Ground-state bootstrap of a Kerr oscillator with two- and four-photon driving

A bosonic mode a has, with no cut-off on the number of quanta,
  H = a†²a² − a†a + 0.25(a†² + a²) − 0.1(a†⁴ + a⁴).
Bound its lowest eigenvalue E₀ on both sides.

Bounds, including derived ones, are rounded outwards (lower ones down, upper ones up). Widths, growth factors and percentages come from the printed numbers.

Means are taken in a ground state, averaged over a → −a and complex conjugation, so they are real. The equation of motion is
  [a, H] = −0.4a†³ + 2a†a² + 0.5a† − a
For y(m, n) = ⟨a†ᵐaⁿ⟩, stationarity is the recursion
  0.4n y(m + 3, n − 1) + 2(m − n) y(m + 1, n + 1) − 0.4m y(m − 1, n + 3) + 0.6n(n − 1) y(m + 2, n − 2) − 0.5n y(m + 1, n − 1) + (m − n)(m + n − 2) y(m, n) + 0.5m y(m − 1, n + 1) − 0.6m(m − 1) y(m − 2, n + 2) + 0.4n(n − 2)(n − 1) y(m + 1, n − 3) − 0.25n(n − 1) y(m, n − 2) + 0.25m(m − 1) y(m − 2, n) − 0.4m(m − 2)(m − 1) y(m − 3, n + 1) + 0.1n(n − 3)(n − 2)(n − 1) y(m, n − 4) − 0.1m(m − 3)(m − 2)(m − 1) y(m − 4, n) = 0
Some of its first cases, as ⟨[O, H]⟩ = 0, are
  O = a²: 3.2⟨a†a³⟩ − 1.2⟨a²⟩ + ⟨a†a⟩ + 0.5 = 0
  O = a†a³: 0.4⟨a⁶⟩ + 2.8⟨a†²a⁴⟩ − 0.5⟨a⁴⟩ + 0.4⟨a†a³⟩ + 1.5⟨a†²a²⟩ − 2.4⟨a²⟩ + 1.5⟨a†a⟩ = 0
  O = a⁴: 8⟨a†a⁵⟩ − 1.6⟨a†³a³⟩ + 8⟨a⁴⟩ + 2⟨a†a³⟩ − 7.2⟨a†²a²⟩ + 3⟨a²⟩ − 9.6⟨a†a⟩ − 2.4 = 0
  O = a†a⁵: 0.4⟨a⁸⟩ + 8⟨a†²a⁶⟩ − 2⟨a†⁴a⁴⟩ − 0.5⟨a⁶⟩ + 16⟨a†a⁵⟩ + 2.5⟨a†²a⁴⟩ − 12⟨a†³a³⟩ + 5⟨a†a³⟩ − 24⟨a†²a²⟩ − 12⟨a†a⟩ = 0
No operator lowers the ground energy, so ⟨O†[H, O]⟩ ≥ 0:
  O = a: 0.4⟨a⁴⟩ − 2⟨a†²a²⟩ − 0.5⟨a²⟩ + ⟨a†a⟩ ≥ 0
  O = a†: −0.4⟨a⁴⟩ + 2⟨a†²a²⟩ + 0.5⟨a²⟩ + 3⟨a†a⟩ − 1 ≥ 0
  O = a†a: 1.6⟨a⁴⟩ − ⟨a²⟩ ≥ 0
  O = a²: 0.8⟨a†a⁵⟩ − 4⟨a†³a³⟩ + 1.2⟨a⁴⟩ − ⟨a†a³⟩ − 0.5⟨a²⟩ ≥ 0
  O = a†²: −0.8⟨a†a⁵⟩ + 4⟨a†³a³⟩ − 2.8⟨a⁴⟩ + ⟨a†a³⟩ + 24⟨a†²a²⟩ + 2.5⟨a²⟩ + 24⟨a†a⟩ ≥ 0

A product of two consecutive integers is nonnegative, so it may be subtracted:
  H − 0.278(a†a − 1)(a†a − 2) − 0.00101(a†a − 2)(a†a − 3) = −0.1(a†⁴ + a⁴) + 0.72099a†²a² + 0.25(a†² + a²) − 0.43996a†a − 0.56206
This equals −1.34 + v†Gv, where the positive pivots of G's Gaussian elimination show that it is a sum of squares:
  v = (a², a†a, a†², 1), G = [0.34769, −0.0768, −0.1, 0.235; −0.0768, 0.335, 0.0768, −0.46408; −0.1, 0.0768, 0.0383, −0.1386; 0.235, −0.46408, −0.1386, 0.70134], pivots ≈ 0.35, 0.32, 1.3×10⁻⁴, 0.0082
So E₀ ≥ −1.34. With squares only, the optimum has ⟨(a†a − 1)(a†a − 2)⟩ = −0.14, which no whole number of quanta allows. Imposing (a†a − 1)(a†a − 2) ≥ 0 and (a†a − 2)(a†a − 3) ≥ 0, chosen near the mean number of quanta that diagonalization gives, closes 15% of its distance from the best upper bound found below.

By themselves, squares O†O with O above degree 2 add nothing, since their leading terms can't cancel. They count in the rows that impose both ⟨O†O⟩ ≥ 0 and ⟨O†[H, O]⟩ ≥ 0, which do not use the products. The table has the least and greatest ⟨H⟩ that the constraints allow, for all O up to a degree, from exactly checked semidefinite duals. The width between them is relative to 0.501, the best upper bound's gain over the best coherent state, whose energy is about −0.703.

constraints | free moments | lower | upper | width | seconds
squares only | 5 | −1.353 | none | — | 0.01
squares and such products | 5 | −1.330 | none | — | 0.02
both, degree 2 | 6 | −1.353 | −0.262 | 2.2 | 0.03
both, degree 3 | 8 | −1.250 | −0.688 | 1.1 | 0.06
both, degree 4 | 10 | −1.20407563 | −1.192 | 0.024 | 0.06
both, degree 5 | 12 | −1.204074870 | −1.2040712 | 7.3×10⁻⁶ | 0.1
both, degree 6 | 14 | −1.204074870 | −1.204074869 | 2.0×10⁻⁹ | 0.2

A trial state with 70 oscillator states gives E₀ ≤ −1.204074869. With constraints left out at degree 5, and a looser tolerance that alone can cost up to 6×10⁻⁹, each bound's distance from the opposite end of the best interval, [−1.204074870, −1.204074869], grows by the factor in brackets:

restriction | lower | upper
O above degree 2 only annihilates | −1.253 (×4.9×10⁷) | −0.321 (×2.4×10⁵)
O above degree 2 has at most one creation operator | −1.252 (×4.8×10⁷) | −0.343 (×2.3×10⁵)
⟨O†[H, O]⟩ ≥ 0 only to degree 4, stationarity kept | −1.204074872 (×3.0) | −1.20385 (×61)
⟨O†O⟩ only to degree 4 | −1.204074875 (×6.0) | −1.20389 (×50)

With ⟨H⟩ at most the trial state's energy, the constraints bound other means, beside uncertified values.

mean of | certified at degree 5 | an optimum with squares only
a†a | [1.09368, 1.09369] | 1.42
a†²a² | [0.34840, 0.34841] | 0.70
a†² + a² | [−1.01024, −1.01023] | −0.68

The best coherent state, rounded to a = −i, gives E₀ ≤ −0.700. On the Fock states |1⟩, |3⟩, |5⟩, |7⟩,
  H = [−1, 0.25√6, −0.2√30, 0; 0.25√6, 3, 0.5√5, −0.2√210; −0.2√30, 0.5√5, 15, 0.25√42; 0, −0.2√210, 0.25√42, 35],
and the vector (1, −0.18, 0.08, −0.02) gives E₀ ≤ −1.1997. The ratio ⟨a†²a²⟩/⟨a†a⟩² is in [0.2912, 0.2913], so the number distribution is narrower than Poisson's.